A massless particle in a potential that changes its power: local-energy bounds for a nonlocal operator

In the continuum in three dimensions (ħ = c = 1), H = |p| + V(r), where |p| = √(−∇²) and V = 30(1 + r²)^(1/4). Bound the lowest level E for ℓ = 0, ℓ = 1 and ℓ = 3. Gaps are relative to the kinetic energy.

Bounds are rounded outwards (lower ones down, upper ones up). Gaps come from the printed numbers.

Dividing out r^ℓ turns each sector into the radial problem in D = 3 + 2ℓ dimensions. The kernel of |p| is negative off the diagonal, so Barta's inequality survives: E ≥ inf L, with L = V + (|p|ψ)/ψ, for any positive ψ. Take ψ = z^h Q(z), with z = a²/(a² + r²), h = (D + 1)/2 and a polynomial Q. Since z^h is the Poisson kernel, |p| acts on it by a derivative in a, and further derivatives give |p|z^(h+j) = z^h Tⱼ(z)/a, with T₀ = 2hz − 1 and Tⱼ₊₁ = Tⱼ + [Tⱼ/2 − (1 − z)(hTⱼ + zTⱼ′)]/(h + j). For each number of terms, a is chosen anew and linear programs choose Q, which is rounded to integers, and interval arithmetic proves each infimum. The tables show L at a few radii, the Ritz upper bound from the same functions, and the gap between the two bounds.

For ℓ = 0, D = 3, and the recursion starts with T₀ = −1 + 4z, T₁ = −1/4 − 2z + 6z², T₂ = −1/8 − z/2 − 3z² + 8z³ and T₃ = −5/64 − z/4 − 3z²/4 − 4z³ + 10z⁴.
- a = 0.6 and Q = 1 give L = V + (−5 + 20z)/3 ≥ 33.98, tightest at r ≈ 0.51. This ψ has ⟨|p|⟩ = 5/2 and ⟨V⟩ ≈ 32.093.
- a = 0.8 and Q = 1 + 293z give L = V + (−1485 − 11640z + 35160z²)/(16Q) ≥ 34.17, tightest at r ≈ 0.52.
- a = 1 and Q = 1 − 8z + 36z² give L = V + (−7 + 4z − 312z² + 576z³)/(2Q) ≥ 34.312, tightest at r ≈ 0.52.
- a = 1.2 and Q = 1 + 879z − 3655z² + 5582z³ give L = V + (−31995 − 211520z + 1928400z² − 8250880z³ + 8931200z⁴)/(192Q) ≥ 34.3796, tightest at r ≈ 0.40.
- a = 1.2 and Q = 6 − 51z + 1290z² − 4398z³ + 9514z⁴ − 3079z⁵ give L ≥ 34.38612, tightest at r ≈ 0 and 0.54.
terms | L(0.08) | L(0.25) | L(0.5) | L(1) | L(2.5) | lower | upper | gap | lower bound's time
1 | 34.93 | 34.47 | 33.99 | 35.77 | 47.92 | 33.98 | 34.593 | 22% | 10 ms
2 | 34.65 | 34.45 | 34.18 | 35.31 | 44.21 | 34.17 | 34.398 | 8.1% | 0.2 s
3 | 34.489 | 34.413 | 34.313 | 34.760 | 39.878 | 34.312 | 34.3877 | 2.7% | 0.2 s
4 | 34.3877 | 34.3824 | 34.3812 | 34.3849 | 45.91 | 34.3796 | 34.38693 | 0.26% | 0.3 s
6 | 34.38627 | 34.38675 | 34.38617 | 34.38702 | 35.557 | 34.38612 | 34.386719 | 0.021% | 0.4 s
With up to eight terms Ritz reaches 34.386719, which leaves a gap of 0.021% of the kinetic energy, itself about 2.81.

For ℓ = 1, D = 5, and the recursion starts with T₀ = −1 + 6z, T₁ = −1/6 − 2z + 8z², T₂ = −1/16 − 3z/8 − 3z² + 10z³ and T₃ = −1/32 − 3z/20 − 3z²/5 − 4z³ + 12z⁴.
- a = 0.8 and Q = 1 give L = V + (−5 + 30z)/4 ≥ 35.86, tightest at r ≈ 0.47. This ψ has ⟨|p|⟩ = 25/8 and ⟨V⟩ ≈ 33.5694.
- a = 0.6 and Q = 5 − 3z give L = V + (−15 + 120z − 80z²)/(2Q) ≥ 35.96, tightest at r ≈ 0.61.
- a = 1.2 and Q = 11 − 41z + 45z² give L = V + (−1675 + 31470z − 111120z² + 108000z³)/(288Q) ≥ 36.169, tightest at r ≈ 0 and 0.89.
- a = 1 and Q = 38 − 281z + 720z² − 305z³ give L = V + (−2557 + 54312z − 405600z² + 808320z³ − 351360z⁴)/(96Q) ≥ 36.244, tightest at r ≈ 0 and 0.64.
- a = 1 and Q = 78 + 188z − 4836z² + 23350z³ − 23051z⁴ + 7205z⁵ give L ≥ 36.2546, tightest at r ≈ 0.38 and 0.72.
terms | L(0.1) | L(0.3) | L(0.6) | L(1.5) | L(3) | lower | upper | gap | lower bound's time
1 | 36.21 | 35.98 | 35.95 | 40.69 | 52.60 | 35.86 | 36.695 | 21% | 8 ms
2 | 36.33 | 36.38 | 35.97 | 40.28 | 52.27 | 35.96 | 36.373 | 10% | 0.2 s
3 | 36.176 | 36.185 | 36.207 | 40.471 | 53.82 | 36.169 | 36.2792 | 2.8% | 0.3 s
4 | 36.249 | 36.262 | 36.245 | 36.575 | 53.09 | 36.244 | 36.2570 | 0.33% | 0.2 s
6 | 36.2710 | 36.2557 | 36.2553 | 36.3177 | 49.95 | 36.2546 | 36.25623 | 0.041% | 0.4 s
With up to eight terms Ritz reaches 36.25622, which leaves a gap of 0.041% of the kinetic energy, itself about 3.97.

For ℓ = 3, D = 9, and the recursion starts with T₀ = −1 + 10z, T₁ = −1/10 − 2z + 12z², T₂ = −1/40 − z/4 − 3z² + 14z³ and T₃ = −1/112 − z/14 − 3z²/7 − 4z³ + 16z⁴.
- a = 0.8 and Q = 1 give L = V + (−5 + 50z)/4 ≥ 38.94, tightest at r ≈ 0.77. This ψ has ⟨|p|⟩ = 45/8 and ⟨V⟩ ≈ 33.7354.
- a = 1 and Q = 1 + 1792z give L = V + (−901 − 17870z + 107520z²)/(5Q) ≥ 39.04, tightest at r ≈ 0.69.
- a = 1.2 and Q = 12 − 66z + 103z² give L = V + (−319 + 9050z − 44040z² + 57680z³)/(48Q) ≥ 39.233, tightest at r ≈ 0.74.
- a = 1.2 and Q = 14 − 73z + 116z² − 26z³ give L = V + (−2623 + 72480z − 339600z² + 483840z³ − 116480z⁴)/(336Q) ≥ 39.242, tightest at r ≈ 0.67.
- a = 1 and Q = 1442 − 12982z + 41909z² − 45785z³ + 19687z⁴ − 2300z⁵ give L ≥ 39.25941, tightest at r ≈ 1.3.
terms | L(0.15) | L(0.4) | L(0.8) | L(2) | L(4) | lower | upper | gap | lower bound's time
1 | 40.99 | 39.88 | 38.95 | 45.33 | 60.15 | 38.94 | 39.361 | 7.3% | 9 ms
2 | 39.80 | 39.36 | 39.10 | 44.76 | 57.95 | 39.04 | 39.274 | 4.0% | 0.2 s
3 | 39.482 | 39.346 | 39.236 | 45.583 | 61.38 | 39.233 | 39.2660 | 0.57% | 0.3 s
4 | 39.356 | 39.285 | 39.249 | 46.359 | 61.36 | 39.242 | 39.2642 | 0.38% | 0.3 s
6 | 39.3563 | 39.26361 | 39.25979 | 44.609 | 61.28 | 39.25941 | 39.26306 | 0.063% | 0.5 s
With up to eight terms Ritz reaches 39.26303, which leaves a gap of 0.063% of the kinetic energy, itself about 5.79.

The step from ℓ = 0 to ℓ = 1 is between 1.8678 and 1.8701.